Onsager's bound for 112 fermions with eight internal states around a charge 112

In atomic units and in the continuum, 112 fermions of unit mass, each with eight internal states, around a fixed charge 112 have H = Σ (pᵢ²/2 − 112/rᵢ) + Σ 1/rᵢⱼ, with 6216 pairs. Bound the lowest energy E.

Final and intermediate bounds are rounded outwards (lower ones down, upper ones up), with their coefficients rounded in the safe direction. Gaps and percentages come from the printed numbers.

1. Bare shells. The repulsion is positive and can be dropped. The levels −6272/n², with 8n² places each, fill as 8, 32, 72, so E ≥ −6272·(8 + 32/4 + 72/9) ≥ −150600.

2. Screened shells. Let v = δ/(e^(δr) − 1). Lowering the centrifugal 1/r² to v² + δv makes −112v solvable (Eckart), with levels −(112/n − nδ/2)²/2 for all ℓ < n. Once n²δ ≥ 224 a level counts as 0, which is higher. Their filled sum is at least
S = −4(112 − δ/2)² − 16(56 − δ)² − 36(112/3 − 3δ/2)² = −150528 + 6272δ − 98δ².
A cloud with potential Q(1/r − v) turns p²/2 − 112/r into Q/112 of the screened operator plus 1 − Q/112 of the bare one, and each is filled separately.

3. One kernel for everything. The kernel w = 1/r − v has a positive Fourier transform (Mathieu's inequality), and w(0) = δ/2. So the w-energy of 112 unit charges and a central −Q, self-energies included, isn't negative: Σ 1/rᵢⱼ ≥ QΣ w(rᵢ) − (112 + Q²)δ/4. Here and below, the rows show the best Q from a scan of integers, and a few others.
Q = 56: E ≥ (1/2)S − (1/2)·150600 − (112/4 + 3136/4)δ ≥ −150600 + 2324δ − 49δ², at least −123100 for δ = 24.
Q = 76: E ≥ (19/28)S − (9/28)·150600 − (112/4 + 5776/4)δ ≥ −150600 + 2784δ − 66.5δ², at least −121500 for δ = 21.
Q = 112: E ≥ S − (112/4 + 12544/4)δ ≥ −150600 + 3108δ − 98δ², at least −126000 for δ = 16.

4. Onsager's inequality. The kernel (1 − e^(−μr))/r < 1/r is positive definite, and completing its square about a potential u(r)/r with u(0) = 0 gives Σ 1/rᵢⱼ ≥ Σ u(rᵢ)/rᵢ − ½∫(u′² + u″²/μ²)dr − 56μ. For u = Q(1 − rv) the integral term is Q²(δ + δ³/(5μ²))(15 − π²)/36, and (15 − π²)/36 < 1/7. The best μ/δ is near (Q²/980)^(1/3).
Q = 56, μ = 1.5δ: E ≥ (1/2)S − (1/2)·150600 − (3136/7 + 3136/(35·1.5²) + 112·1.5/2)δ ≥ −150600 + 2564δ − 49δ², at least −117100 for δ = 26.
Q = 84, μ = 1.9δ: E ≥ (3/4)S − (1/4)·150600 − (7056/7 + 7056/(35·1.9²) + 112·1.9/2)δ ≥ −150600 + 3533δ − 73.5δ², at least −108200 for δ = 24.
Q = 112, μ = 2.3δ: E ≥ S − (12544/7 + 12544/(35·2.3²) + 112·2.3/2)δ ≥ −150600 + 4283δ − 98δ², at least −103900 for δ = 22.

5. A trial state. For this bound, take the filling 1s⁸ 2p²⁴ 2s⁸ 3d⁴⁰ 3s⁸ 3p²⁴, which needn't be the atom's own. Average over determinants and drop exchange. By Newton's theorem each pair repels by at most ⟨1/r⟩ of its later member, so each subshell sees a point charge Z* and can be hydrogenic. Within a nodeless one there is a further factor 1 − C(4n, 2n)/16ⁿ, at most 5/8 for 1s, 0.73 for 2p and 0.78 for 3d. Some combination of hydrogenic 2p and 3p is orthogonal to the 2p already chosen, and serves as 3p with energy at most −Z*²/18; likewise for 2s and 3s.
1s⁸: Z* = 112 − 3.5·5/8 = 109.8125, energy −8·109.8125²/2 ≤ −48235
2p²⁴: Z* = 112 − 8 − 11.5·0.73 = 95.605, energy −24·95.605²/8 ≤ −27420
2s⁸: Z* = 112 − 32 − 3.5 = 76.5, energy −8·76.5²/8 ≤ −5852
3d⁴⁰: Z* = 112 − 40 − 19.5·0.78 = 56.79, energy −40·56.79²/18 ≤ −7166
3s⁸: Z* = 112 − 80 − 3.5 = 28.5, energy −8·28.5²/18 = −361
3p²⁴: Z* = 112 − 88 − 11.5 = 12.5, energy −24·12.5²/18 ≤ −208
The sum is −89242, and rounding up, E ≤ −89200.

Result: −103900 ≤ E ≤ −89200. Relative to the trial state's total binding, 89200, the gaps are 68.8% (no repulsion), 36.2% (Onsager, one kernel) and 16.5% (Onsager). Screening with Q = 112 closes 76.1% of the first gap.

Uncertified slack: at Q = 112 and δ = 22 the true one-particle levels are 1s⁸ −5101, 2s⁸ −578, 2p²⁴ −540, 3s⁸ −9.4, with 64 left near zero. They sum to about −58467, against S ≈ −59976, so step 2 loses 1509. A numerical mean field with exchange gives −93529, which is 4329 below the trial bound. That leaves 8862 of the gap 14700 to Onsager's step and that estimate's own error.

Second case. 112 fermions of unit mass, each with eight internal states, around a fixed charge 151 have H = Σ (pᵢ²/2 − 151/rᵢ) + Σ 1/rᵢⱼ, with 6216 pairs.

1. Bare shells. The levels −22801/(2n²), with 8n² places each, fill as 8, 32, 72, so E ≥ −(22801/2)·(8 + 32/4 + 72/9) ≥ −273700.

2. Screened shells. Their filled sum is at least
S = −4(151 − δ/2)² − 16(151/2 − δ)² − 36(151/3 − 3δ/2)² = −273612 + 8456δ − 98δ².

3. Onsager's inequality. The kernel (1 − e^(−μr))/r < 1/r is positive definite, and completing its square about a potential u(r)/r with u(0) = 0 gives Σ 1/rᵢⱼ ≥ Σ u(rᵢ)/rᵢ − ½∫(u′² + u″²/μ²)dr − 56μ. The best μ/δ is near (Q²/980)^(1/3).
Q = 56, μ = 1.5δ: E ≥ (56/151)S − (95/151)·273700 − (3136/7 + 3136/(35·1.5²) + 112·1.5/2)δ ≥ −273700 + 2564δ − 36.35δ², at least −228500 for δ = 35.
Q = 84, μ = 1.9δ: E ≥ (84/151)S − (67/151)·273700 − (7056/7 + 7056/(35·1.9²) + 112·1.9/2)δ ≥ −273700 + 3533δ − 54.52δ², at least −216500 for δ = 32.
Q = 112, μ = 2.3δ: E ≥ (112/151)S − (39/151)·273700 − (12544/7 + 12544/(35·2.3²) + 112·2.3/2)δ ≥ −273700 + 4283δ − 72.69δ², at least −210700 for δ = 29.
Q = 127, μ = 2.5δ: E ≥ (127/151)S − (24/151)·273700 − (16129/7 + 16129/(35·2.5²) + 112·2.5/2)δ ≥ −273700 + 4594δ − 82.43δ², at least −209700 for δ = 28.

4. A trial state.
1s⁸: Z* = 151 − 3.5·5/8 = 148.8125, energy −8·148.8125²/2 ≤ −88580
2p²⁴: Z* = 151 − 8 − 11.5·0.73 = 134.605, energy −24·134.605²/8 ≤ −54355
2s⁸: Z* = 151 − 32 − 3.5 = 115.5, energy −8·115.5²/8 ≤ −13340
3d⁴⁰: Z* = 151 − 40 − 19.5·0.78 = 95.79, energy −40·95.79²/18 ≤ −20390
3s⁸: Z* = 151 − 80 − 3.5 = 67.5, energy −8·67.5²/18 = −2025
3p²⁴: Z* = 151 − 88 − 11.5 = 51.5, energy −24·51.5²/18 ≤ −3536
The sum is −182226, and rounding up, E ≤ −182200.

Result: −209700 ≤ E ≤ −182200. Relative to the trial state's total binding, 182200, the gaps are 50.2% (no repulsion) and 15.1% (Onsager). Screening with Q = 127 closes 69.9% of the first gap.

Uncertified slack: at Q = 127 and δ = 28 the true one-particle levels are 1s⁸ −9705, 2s⁸ −1400, 2p²⁴ −1348, 3s⁸ −207, 3p²⁴ −172, 3d⁴⁰ −96. They sum to about −130816, against (127/151)S − (24/151)·273700 ≈ −139110, so step 2 loses 8294. A numerical mean field with exchange gives −190890, which is 8690 below the trial bound. That leaves 10516 of the gap 27500 to Onsager's step and that estimate's own error.